Zero-point energy of ClBS with the exact kinetic energy

In ClBS, let ρ₁ and ρ₂ be the vectors from the central B to Cl and S, in units of 1.683 and 1.608 Å, and θ the angle between them. Put uᵢ = 1/|ρᵢ|, zᵢ = 1 − uᵢ and d = cos θ + 1. With the commonest isotopes and the centre of mass removed, in cm⁻¹,

H = −0.1702∇₁² − 0.2039∇₂² − (0.7352∇₁ + 0.7695∇₂)² + V₁ + V₂ + (0.1702u₁² + 0.2039u₂²)(55600d + 14700d²) + W,
V₁ = 327000z₁² − 282000z₁³ + 3000000z₁⁶,
V₂ = 459000z₂² − 328000z₂³ + 2000000z₂⁶,
W = 39000z₁z₂.

The potential was fitted to B3LYP/def2-TZVPP gradients near equilibrium, except for the sixth powers, which were added to keep each Vᵢ above most of its quadratic term. The rounded numbers define H. Bound the lowest of its levels E₀ ≤ E₁ ≤ … with zero angular momentum. All claims are about this model, not about experiment.

Bounds, including any figure marked "at least", are rounded outwards (lower ones down, upper ones up), and the coefficients of inequalities in the safe direction. Gaps and percentages come from the printed bounds.

Three steps lead to a solvable operator below H. The term with the sum of gradients is the central B atom's kinetic energy, which is nonnegative and is dropped. By Sturm's theorem V₁ ≥ 266000z₁² and V₂ ≥ 374000z₂². And completing squares, 39000z₁z₂ ≥ −18700z₁² − 20400z₂².

At zero angular momentum ψ depends only on the lengths ρᵢ and on c = cos θ, and on ρ₁ρ₂ψ each −∇ᵢ² acts as −∂²/∂ρᵢ² + uᵢ²L², with L² = −∂_c(1 − c²)∂_c. What is left therefore separates, since both bonds see the same angular operator L² + 55600d + 14700d². Its lowest levels λ are at least 333.23, 1000.74 and 1668.81, as found in Legendre polynomials with the potential among high degrees replaced by its minimum.

Each bond is then a Kratzer problem k(−∂²/∂ρ² + λu²) + Dz², with levels D(1 − g/n²) for g = D/k and n = v + ½ + √(g + λ + ¼), v = 0, 1, …. For B–Cl, k = 0.1702 and D = 266000 − 18700 = 247300, so g ≈ 1453000 and the lowest has n − √g ≈ 0.638319 and an energy of at least 261.7. For B–S, k = 0.2039 and D = 374000 − 20400 = 353600, so g ≈ 1734180 and the lowest has n − √g ≈ 0.626611 and an energy of at least 336.26. Adding the two bonds' energies at the same λ, for quanta (v₁, v₂, angular), gives E₀ ≥ 597.96 from (0, 0, 0), E₁ ≥ 847.18 from (0, 0, 1), E₂ ≥ 1007.12 from (1, 0, 0) and E₃ ≥ 1096.38 from (0, 0, 2) (200 ms).

That bound on E₀ is 710 under the best upper bound below, or 54% of E₀. In the best trial state below (uncertified), the central atom's kinetic energy accounts for 443 of it, the lowered stretching curves for 92 and the cross terms for 14; the other 161 is gained by relaxing the state.

Temple's inequality needs a bound on E₁ above E₀ ≈ 1308.2, and 847.18 is below it. Call the separable operator H₀. The levels of H₀ + t(H − H₀) rise with t, so a lower bound at one t holds at all larger t, and for H. If at some t a level's Ritz value is under the known bound on the next, Lehmann's method bounds that level and all lower ones from below. Starting from the separable state (1, 0, 3), with 520 functions (26 s):

t | known | Ritz value of the level beneath, at this t | new bounds
0.02 | E₁₅ ≥ 1753.9 | 1726.8 | E₁₄ ≥ 1726.8, E₁₁ ≥ 1675.5
0.04 | E₁₁ ≥ 1675.5 | 1646.8 | E₁₀ ≥ 1646.7, E₉ ≥ 1628.1
0.08 | E₉ ≥ 1628.1 | 1600.7 | E₈ ≥ 1600.7, E₆ ≥ 1571.5
0.14 | E₆ ≥ 1571.5 | 1535.6 | E₅ ≥ 1535.5
0.18 | E₅ ≥ 1535.5 | 1493.9 | E₄ ≥ 1493.8, E₃ ≥ 1490.8
0.42 | E₃ ≥ 1490.8 | 1456.4 | E₂ ≥ 1456.3
0.44 | E₂ ≥ 1456.3 | 1434.4 | E₁ ≥ 1434.4

Now take ρ₁^679 exp(−678ρ₁) ρ₂^759.8 exp(−759ρ₂) (1 − cos θ)^126 times a polynomial in ρ₁, ρ₂ and cos θ. All integrals are rational multiples of its norm (3.2 s). The Ritz energy ε is an upper bound, and with E₁ ≥ 1434.4 and the variance σ², Temple's lower bound is ε − σ²/(1434.4 − ε), provided that the denominator is positive.

degree | functions | ε | σ² | Temple's bound | gap/E₀
0 | 1 | 1414.3 | 185200 | below 0 | –
2 | 10 | 1322 | 35510 | 1006 | 24%
4 | 35 | 1311 | 6738 | 1255 | 4.3%
6 | 84 | 1308.5 | 1220 | 1298.7 | 0.75%
8 | 165 | 1308.3 | 216.2 | 1306.5 | 0.14%
10 | 286 | 1308.21 | 38.29 | 1307.90 | 0.024%

So 1307.90 ≤ E₀ ≤ 1308.21 for ClBS. The harmonic frequencies of this H are 1417.77, 541.11, 331.29 and 331.29, and half their sum, 1310.73, is too high by at least 2.5. The best state has ⟨z₁⟩ = 0.00250, ⟨z₂⟩ = 0.00216 and ⟨d⟩ = 0.0079, uncertified.

Gaps and ratios use the printed bounds unless stated. Intermediate decimals and uncertified values are each rounded from full precision, but the half sum and the gain from relaxing use the printed ones. The final lower bound is the row of degree 10.